Temple's bound for Li₂H₅¹⁰⁺ as a piece of the simple cubic lattice

Nuclei 1–7, of charges 3, 1, 1, 1, 1, 3, 1, are fixed at (0,0,1), (0,1,1), (1,0,0), (1,1,0), (1,1,1), (2,0,1) and (2,1,1). An electron in ℝ³, at distances r₁, …, r₇ from them, has H = −½Δ − 3/r₁ − 1/r₂ − 1/r₃ − 1/r₄ − 1/r₅ − 3/r₆ − 1/r₇ in atomic units. We enclose its ground energy E from a trial function's mean ⟨H⟩ and variance σ².

Bounds are rounded outwards (lower ones down, upper ones up), and gaps come from the printed numbers. Each basis's ⟨H⟩ and Eckart's numerator are rounded up, and ρ and Eckart's denominator down.

The point group Cs makes the sites within {1,6} and {2,7} equivalent. The distances, which the sums use unrounded, are
site | to 1 | to 2 | to 3 | to 4 | to 5 | to 6 | to 7 | others' charge/distance, summed | ⟨H⟩ in its 1s orbital
1 | 0 | 1 | 1.41 | 1.73 | 1.41 | 2 | 2.24 | 4.94 | −9.43
2 | 1 | 0 | 1.73 | 1.41 | 1 | 2.24 | 2 | 7.13 | −6.32
3 | 1.41 | 1.73 | 0 | 1 | 1.41 | 1.41 | 1.73 | 7.10 | −6.53
4 | 1.73 | 1.41 | 1 | 0 | 1 | 1.73 | 1.41 | 6.88 | −6.34
5 | 1.41 | 1 | 1.41 | 1 | 0 | 1.41 | 1 | 7.95 | −6.93

The ground state has no node, so the group leaves it unchanged, and all trial functions below are invariant too. If ρ is at most the next level of that symmetry, then ⟨(H−E)(H−ρ)⟩ ≥ 0, so E ≥ ⟨H⟩ − σ²/(ρ − ⟨H⟩) once ⟨H⟩ < ρ. Birman–Schwinger with N Sturmian shells on each of the 7 sites and a bounded tail certifies these floors under the first three such levels:
N | lowest | second | third | time
2 | −16.1 | −10.3 | −9.65 | 30 ms
4 | −11.2 | −8.20 | −6.84 | 40 ms
6 | −10.2 | −7.84 | −6.70 | 0.1 s
8 | −9.95 | −7.73 | −6.68 | 0.6 s
10 | −9.877 | −7.684 | −6.673 | 3.3 s
So take ρ = −7.69.

As a first trial function u, add up
2e^(−0.8rᵢ²) + 10e^(−6rᵢ²) for i = 1,6;
e^(−6rᵢ²) for i = 2,7;
2e^(−0.8r₅²) + e^(−6r₅²).
With T = −½Δ and V = T − H, normalized u has ⟨T⟩ = 2.86, ⟨V⟩ = 12.19, ‖Tu‖² = 32.1, 2⟨Tu,Vu⟩ = 116.2 and ⟨V²⟩ = 191.0. So ⟨H⟩ is in [−9.34, −9.33] and σ² = ‖Hu‖² − ⟨H⟩² ≈ 32.1 − 116.2 + 191.0 − 87.1, from unrounded integrals, is at most 19.8, which gives E ≥ −9.34 − 19.8/1.64 ≥ −21.5.

Now give each site Gaussians with exponents 0.15×2.5ʲ, j = 0–31 for s, 1–10 for p, 1–6 for d and 2–4 for f, and keep their combinations of that symmetry; the interval integrals take 20 s. Temple uses the Ritz vector, and Lehmann's bound is Temple's maximized over the basis, which grows in j or in angular momentum, whichever gives the smaller σ². The split is the percentage of σ² within 0.05 of a site, from 0.05 to 0.5, and beyond 0.5 (uncertified).
basis | size | ⟨H⟩ | σ² ≤ | split | Temple | Lehmann | its gap/(−E)
s, j≤3 | 20 | −9.232 | 14.2 | 38/51/11 | −18.45 | −13.53 | 44%
sp, j≤3 | 56 | −9.413 | 12.5 | 41/52/7 | −16.67 | −11.48 | 21%
sp, j≤6 | 107 | −9.781 | 12.6 | 88/12/<1 | −15.81 | −10.56 | 7.9%
sp, j≤10 | 175 | −9.796 | 2.69 | 98/1/1 | −11.08 | −10.10 | 3.1%
sp, j≤15 | 200 | −9.796 | 0.321 | 87/4/9 | −9.95 | −9.91 | 1.2%
sp, j≤20 | 225 | −9.7968 | 0.0693 | 43/16/41 | −9.830 | −9.826 | 0.30%
spd, j≤20 | 339 | −9.7995 | 0.0302 | 94/2/4 | −9.814 | −9.813 | 0.14%
spd, j≤25 | 364 | −9.79955 | 0.00478 | 62/13/25 | −9.8019 | −9.8016 | 0.021%
spd, j≤31 | 394 | −9.799559 | 0.00210 | 13/31/56 | −9.80056 | −9.80031 | 0.0077%
spdf, j≤31 | 472 | −9.799611 | 0.000440 | 46/19/35 | −9.79982 | −9.79980 | 0.0019%
In the last row Temple's bound is 0.000440/2.11 ≈ 0.00021 under ⟨H⟩, and beats the Sturmian floor −9.877.

Raising the top exponent from 1431 to 139698 divides σ² by 8.4 and lifts Temple's bound by 1.1, while the unrounded ⟨H⟩ moves by 7×10⁻⁵. A missing cusp costs variance in proportion to (charge × ψ)² at the site. The best ψ has |ψ| = 1.8 at {1,6}, |ψ| = 0.23 at {2,7}, |ψ| = 0.19 at {3}, |ψ| = 0.13 at {4} and |ψ| = 0.29 at {5}, which, counting every site, predicts shares of 100%, <1%, <1%, <1% and <1%; within 0.05 of the sites, the row sp, j≤10 has 100%, <1%, <1%, <1% and <1%. In the row sp, j≤6, Lehmann's vector cuts Temple's error, measured from −9.799611, 7.9-fold although only 40% of it is the wanted state; 60% is the last row's second Ritz state, at −7.63.

Leaving out some of the 472 functions moves the two unrounded bounds as follows:
left out | ⟨H⟩ rises by | Lehmann falls by
j>10 | 7.0×10⁻⁵ | 0.20
exponents up to 0.375 | 4.8×10⁻⁶ | 2.3×10⁻⁵
p | 0.0037 | 0.035
d | 0.00076 | 0.0050
f | 5.2×10⁻⁵ | 0.00051
those on {1,6} | 0.48 | 0.30
those on {2,7} | 0.0019 | 0.022
those on {3} | 0.00062 | 0.0065
those on {4} | 0.00023 | 0.0019
those on {5} | 0.0012 | 0.0058

The second level's floor from N = 2, −10.3, is under E itself and can't serve as ρ. With ρ = −8.2 from N = 4, Temple's last gap would be 0.00028 in place of 0.00021. Ignoring symmetry, ρ couldn't exceed the first excited level, about −9.440 (uncertified), which would widen the gap at least 5.8-fold. Lehmann's method with two levels under ρ = −6.68 gives E ≥ −9.79974. Its floor for the second level of this symmetry, with the second Ritz value, puts that level in [−7.63417, −7.63377], which is [2.16544, 2.16597] above E. By Eckart's inequality, at most (⟨H⟩ − E)/(ρ − E) ≤ 0.00013/2.10 ≤ 6.2×10⁻⁵ of the last Ritz vector's squared norm lies outside the true state. Altogether −9.79974 ≤ E ≤ −9.799611.